A spin glass with unequal bonds on the honeycomb lattice, repeating every 32 sites

The infinite honeycomb lattice consists of the integer points (x, y) with x − y not divisible by 3, with metric R² = x² + xy + y². Spins σ = ±1 have H = −Σ J σσ′, with bonds on the pairs at R² = 1. The couplings have periods (4,4) and (−4,8). A cell's sites are a (1,0), b (0,1), c (2,1), d (0,2), e (1,2), f (3,2), g (−1,3), h (1,3), i (2,3), j (4,3), k (−1,4), l (0,4), m (2,4), n (3,4), o (−2,5), p (0,5), q (1,5), r (3,5), s (−2,6), t (−1,6), u (1,6), v (2,6), w (−3,7), x (−1,7), y (0,7), z (2,7), A (−2,8), B (0,8), C (1,8), D (−1,9), F (1,9), G (0,10). Two letters name a bond, which may cross into the next cell. Unless listed, J = 1.

Sample 1: J = −1 on ab, fG, os, CF; J = −2 on jG, lp, pq, qu; J = 2 on aA, bd, dg, fi, jw, mn, pt, st, vz, BC; J = −3 on br, rv; J = 3 on gk, gz, hl, im, ko, tx, zC.
Sample 2: J = −1 on aA, cD, im, ko, os, pq, uy, CF, FG; J = −2 on qu; J = 2 on bd, cA, de, jG, mq, sw, vz; J = −3 on yB; J = 3 on fG, gz, hi, hl, kl, rv.
Sample 3: J = −1 on ab, bd, hl, jn, mn, os, vz, FG; J = −2 on fG, kl, lp, mq, pq, pt, qu, uy; J = 2 on br, nr, st; J = −3 on rv, sw, uv, xy; J = 3 on cD, eh, fi, fD, jG, zC.
Sample 4: J = −1 on gk, hi, kl, sw, FG; J = −2 on hl; J = 2 on cD, de, dg, jn, ko, lp, pt, rv, uy, yB, BD; J = −3 on pq, xy, CF; J = 3 on aw, aA, cA, jG, os, oF, tx.

Bound each sample's ground-state energy per cell, E₀, over all configurations of the infinite lattice.

Per cell, E = −S + 2W, where S is the sum of the strengths |J|, and W is that sum over the broken (positive) terms. A loop with a negative product of J is frustrated: it must break a bond. If such loops are weighted so that those through each term add to at most its strength, their total weight is at most W. Those tried here repeat no letter, and loops must close in the infinite lattice.

Sample 1 has S = 80. Its shortest candidates have 6 terms (abdecA, gkoFCz), and the best weights give W ≥ 2. Breaking ab, oF in every cell would pay for these, but gives awjnrbdecA no break. Allowing up to 10, 12 terms (14, 26 candidates) gives 17/6, 3.
The certificate puts weight 1 on abdecA, gkoFCz, fDBCzgkoswjG. So E₀ ≥ −80 + 2·3 = −74.
Setting σ = +1 only on b, d, e, f, g, h, i, j, k, l, m, n, o, q, r, and reversing all spins with each step of (4,4), breaks ce, fD, CF, so W = 3 and E₀ = −74. The shortest loops proved 67% of W.

Sample 2 has S = 70. Its shortest candidates have 6 terms (abdecA, awstxA, cehifD, fimnjG, mnrvuq, pquyxt), and the best weights give W ≥ 3.
The certificate puts weight 1 on cehifD, mnrvuq, pquyxt. So E₀ ≥ −70 + 2·3 = −64.
Setting σ = +1 only on c, m, o, q, x, y, A, F breaks ce, mn, tx, so W = 3 and E₀ = −64.

Sample 3 has S = 79. Its shortest candidates have 6 terms (awstxA, bdgzvr, cAxyBD, fimnjG, jwsoFG, mnrvuq, pquyxt, uvzCBy), and the best weights give W ≥ 5.
The certificate puts weight 1 on bdgzvr, cAxyBD, fimnjG, jwsoFG, pquyxt. So E₀ ≥ −79 + 2·5 = −69.
Setting σ = +1 only on b, j, l, q, s, t, v, y, G, and reversing all spins with each step of (4,4), breaks gz, mn, oF, tx, yB, so W = 5 and E₀ = −69.

Sample 4 has S = 80. Its shortest candidates have 6 terms (awstxA, cAxyBD, cehifD, dehlkg, himqpl, klptso), and the best weights give W ≥ 3.
The certificate puts weight 1 on awstxA, dehlkg, himqpl. So E₀ ≥ −80 + 2·3 = −74.
Setting σ = +1 only on k, l, o, p, s, t, x, F breaks hi, kl, xA, so W = 3 and E₀ = −74.

All this took 0.4 s, with the cell's loops already listed.